Limits on short-range order in an alloy on the 1/5-depleted square lattice

The infinite 1/5-depleted square lattice consists of the integer points (x, y) with x + 2y not divisible by 5, with metric R² = x² + y². A fraction θ of the sites hold solute atoms (n = 1), and the rest host atoms (n = 0). Each symmetry class of pairs has a mean P = ⟨nᵢnⱼ⟩ and a Warren–Cowley parameter α = (P − θ²)/(θ − θ²).

class | R² | example | pairs per site
1 | 1 | (1,0) to (2,0) | 1
1′ | 1 | (0,1) to (1,1) | 1/2
2′ | 2 | (1,0) to (2,1), ends share 2 class-1 neighbours | 1/2

Bound α₂′ from both sides, over all arrangements with (θ, α₁, α₁′) = (1/2, 0.5, 0.2), (1/2, −0.5, −1), (1/3, −0.35, −0.3) or (1/4, 0.3, −0.3).

An inequality that holds in every state of a small cluster can be averaged over all the cluster's symmetry images. That makes it a linear constraint on the moments (θ, P₁, P₁′, P₂′) in any configuration, periodic or not. Below, a, b, c, … are the values on a cluster's sites, in order, and brackets give the classes of their pairs. Coexisting domains of periodic structures attain any weighted mean of their moments.

For (1/2, 0.5, 0.2), P = (1 + α)/4.
Trivially P₁ ≥ 0, so α₁ ≥ −1. Let I be solute atoms only where 2x − y ≡ 1, 4 mod 5 (4-site cell), with moments (1/2, 0, 1/2, 1/2). Pure I attains it.
On the pair a (1,0), b (2,0) [in class 1], L₁ = ⟨b(1−a)⟩ = θ − P₁ ≥ 0.
P₁ = θ − L₁ ≤ 1/2, so α₁ ≤ 1. Let II be the pure host, with moments (0, 0, 0, 0). Let III be the pure solute, with moments (1, 1, 1, 1). The mixture (1/2) II + (1/2) III attains it.

Now fix α₁ = 0.5, so that P₁ = 3/8.
Trivially P₁′ ≥ 0, so α₁′ ≥ −1. Let IV be solute atoms only where 2x − y ≡ 3, 4 mod 5 (4-site cell), with moments (1/2, 1/4, 0, 0). Let V be solute atoms only where 3x + y ≡ 1, 2, 8, 9 mod 10 (8-site cell), with moments (1/2, 1/2, 0, 1/2). The mixture (1/2) IV + (1/2) V attains it.
On (0,1), (1,1) [in class 1′], L₂ = ⟨b(1−a)⟩ = θ − P₁′ ≥ 0.
P₁′ = θ − L₂ ≤ 1/2, so α₁′ ≤ 1. The mixture (3/8) II + (1/4) I + (3/8) III attains it.

Now fix α₁′ = 0.2, so that P₁ = 3/8 and P₁′ = 3/10.
On the right triangle a (1,0), b (2,0), c (1,1) [ab, ac in class 1; bc in 2′], the integer N = b+c−a has ⟨N⟩ = θ and ⟨N²⟩ = 3θ − 4P₁ + 2P₂′, so N(N−1) ≥ 0 gives L₃ = θ − 2P₁ + P₂′ ≥ 0.
P₂′ = 2P₁ + L₃ − θ ≥ 1/4, so α₂′ ≥ 0. Let VI be solute atoms only where 3x + y ≡ 1, 2, 3, 4 mod 10 (8-site cell), with moments (1/2, 1/4, 1/2, 0). The mixture (1/20) II + (1/2) VI + (2/5) V + (1/20) III attains it.
On (1,0), (2,1) [in class 2′], L₄ = ⟨b(1−a)⟩ = θ − P₂′ ≥ 0.
P₂′ = θ − L₄ ≤ 1/2, so α₂′ ≤ 1. Let VII be solute atoms only where x + y ≡ 0 mod 2 (8-site cell), with moments (1/2, 0, 0, 1/2). The mixture (3/10) II + (1/4) VII + (3/20) V + (3/10) III attains it. These bounds on α₂′ span 50% of a lone pair's range, −1 to 1.

For (1/2, −0.5, −1), P = (1 + α)/4, so P₁ = 1/8 and P₁′ = 0.
On the sites of L₃, (a+b+c−1)(a+b+c−2) ≥ 0 gives L₅ = 1 − 3θ + 2P₁ + P₂′ ≥ 0.
P₂′ = 3θ + L₅ − 1 − 2P₁ ≥ 1/4, so α₂′ ≥ 0. The mixture (1/2) VII + (1/2) IV attains it.
P₂′ = θ − L₄ ≤ 1/2, so α₂′ ≤ 1. The mixture (3/4) VII + (1/4) V attains it. These bounds on α₂′ span 50% of a lone pair's range, −1 to 1.

For (1/3, −0.35, −0.3), P = (1 + 2α)/9, so P₁ = 1/30 and P₁′ = 2/45.
On the square a (1,0), b (2,0), c (1,1), d (2,1) [ab, ac, bd, cd in 1; ad, bc in 2′], N = a+b+c+d has ⟨N⟩ = 4θ and ⟨N²⟩ = 4θ + 8P₁ + 4P₂′, so (N−1)(N−2) ≥ 0 gives L₆ = 1 − 4θ + 4P₁ + 2P₂′ ≥ 0.
P₂′ = (4θ + L₆ − 1 − 4P₁)/2 ≥ 1/10, so α₂′ ≥ −1/20. Let VIII be solute atoms only where 2x − y ≡ 2 mod 5 (4-site cell), with moments (1/4, 0, 0, 0). The mixture (2/3) VIII + (1/5) VII + (2/45) IV + (4/45) VI attains it.
P₂′ = θ − L₄ ≤ 1/3, so α₂′ ≤ 1. The mixture (11/30) II + (26/45) VII + (1/45) I + (1/30) III attains it. These bounds on α₂′ span 70% of a lone pair's range, −1/2 to 1.

For (1/4, 0.3, −0.3), P = (1 + 3α)/16, so P₁ = 19/160 and P₁′ = 1/160.
Trivially P₂′ ≥ 0, so α₂′ ≥ −1/3. The mixture (19/40) II + (1/20) VIII + (37/80) IV + (1/80) VI attains it.
P₂′ = θ − L₄ ≤ 1/4, so α₂′ ≤ 1. The mixture (81/160) II + (21/80) VII + (9/40) V + (1/160) III attains it. These bounds on α₂′ span 100% of a lone pair's range, −1/3 to 1.

The searches whose results were kept took under 0.01 s, with candidate clusters and inequalities already listed.